The saturation field of the spin-(3/2, 1) Heisenberg sawtooth chain with biquadratic exchange

Each cell n ∈ ℤ has spins aₙ and bₙ of lengths 3/2 and 1 (ħ = 1), and

H = H₀ − h Sᶻ_total, with H₀ = Σₙ [aₙ·bₙ + bₙ·aₙ₊₁ + 0.5 aₙ·aₙ₊₁ − 0.5 [(aₙ·bₙ)² + (bₙ·aₙ₊₁)²] − 0.25 (aₙ·aₙ₊₁)²].

Bracket h_sat, the least h at which the polarized state is a ground state.

Bounds and percentage ranges are rounded outwards (lower ends down, upper ends up). Excesses come from the printed numbers.

The polarized state has ⟨H₀⟩ = 2 × 3/2 + 0.5 × 9/4 − 2 × 0.5 × 9/4 − 0.25 × 81/16 = 39/64 per cell. A magnon (one spin lowered by a step) of momentum k costs an eigenvalue of h + T, where the Hermitian matrix T has

T_aa = −1.875 + 0.375 cos k, T_bb = −2.25, T_ab = 0.375√6 (1 + e^(−ik)).

With u = cos k, det(h + T) = h² + 0.375uh − 4.125h − (81/32)u + 81/32. This is h(h − 3.75) at k = 0 and (h − 2.25)² at k = π. Over all k, the largest root in h occurs at k = 0. Below it a magnon lowers the energy, so h_sat ≥ h₁ = 3.75, where det(h + T) = −1.125(u − 1).

N magnons that change H₀ by E prove h_sat ≥ −E/N. A site named twice is lowered twice. On Bloch sums of the magnon pairs a₁a₁, a₁b₁, b₁b₁ and b₁a₂ with momentum 0, H₀ changes by [[−7.75, 1.25√2, −√3, 1.25√2], [1.25√2, −4.375, 0.875√6, 0.1875], [−√3, 0.875√6, −7.5, 0.875√6], [1.25√2, 0.1875, 0.875√6, −4.375]], with lowest level at most −11.4611, so h_sat ≥ 5.7305, above h₁. Each row below limits the span from the first magnon to the last, in sites ordered a₁, b₁, a₂, …, which cramps the larger N.

N | greatest span | states | momentum | mean span | h_sat ≥ | above h₁?
2 | 48 | 98 | 0 | 0.2 | 5.7980 | yes
3 | 24 | 649 | π | 0.8 | 5.5432 | yes
4 | 12 | 884 | 0 | 6.9 | 5.7208 | yes
5 | 8 | 856 | π | 5.2 | 5.5220 | yes
6 | 6 | 605 | 0 | 4.5 | 5.2902 | yes

The two magnons favour a₁a₁ (40%), b₁b₁ (37%) and a₁b₁ (10%), with the rest spread over other configurations.

From above, H is the sum of the translates of

K = a₁·b₁ + b₁·a₂ + (1/2) a₁·a₂ − (1/2) [(a₁·b₁)² + (b₁·a₂)²] − (1/4) (a₁·a₂)² − h[(1/2) (aᶻ₁ + aᶻ₂) + bᶻ₁],

whose polarized state lies below all its states with 1, 2, 3 and 4 magnons beyond h ≈ 3.750, 6.06402, 5.974 and 4.068 respectively (no larger number needs more than the highest of these), so h_sat ≤ 6.065. Longer runs of sites, and added terms that cancel between translates, give these upper bounds:

best cluster tried of each length | equal shares | best terms added | excess over 5.7980 | time
a₁b₁a₂ | 6.065 | 6.065 | 4.6% | 0.09 s
a₁…b₂ | 7.949 | 5.905 | 1.8% | 0.2 s
a₁…a₃ | 7.643 | 5.8003 | 0.040% | 0.6 s
a₁…b₃ | 7.185 | 5.7994 | 0.024% | 6 s

So 5.7980 ≤ h_sat ≤ 5.7994, which exceeds h₁ by 54.6 to 54.7%. The lower bound comes from the row with N = 2 and greatest span 48, and the upper from the row a₁…b₃, by separate certificates that are not printed.

With coupling g on (aₙ·aₙ₊₁)², and 2, 3 and 4 magnons kept within spans of only 32, 16 and 10 sites, which can understate or hide their binding:

g | h₁ | reached at | from 2 to 4 magnons | best upper bound on a₁…a₃
−0.125 | 3.75 | k = 0 | 5.7501 (N = 2) | 5.7518
−0.375 | 3.75 | k = 0 | 5.9184 (N = 3) | 6.0598
−0.5 | 3.75 | k = 0 | 6.3334 (N = 3) | 6.4986
−0.75 | 3.75 | k = 0 | 7.2191 (N = 3) | 7.4301
−1 | 3.75 | k = 0 | 8.1389 (N = 3) | 8.3914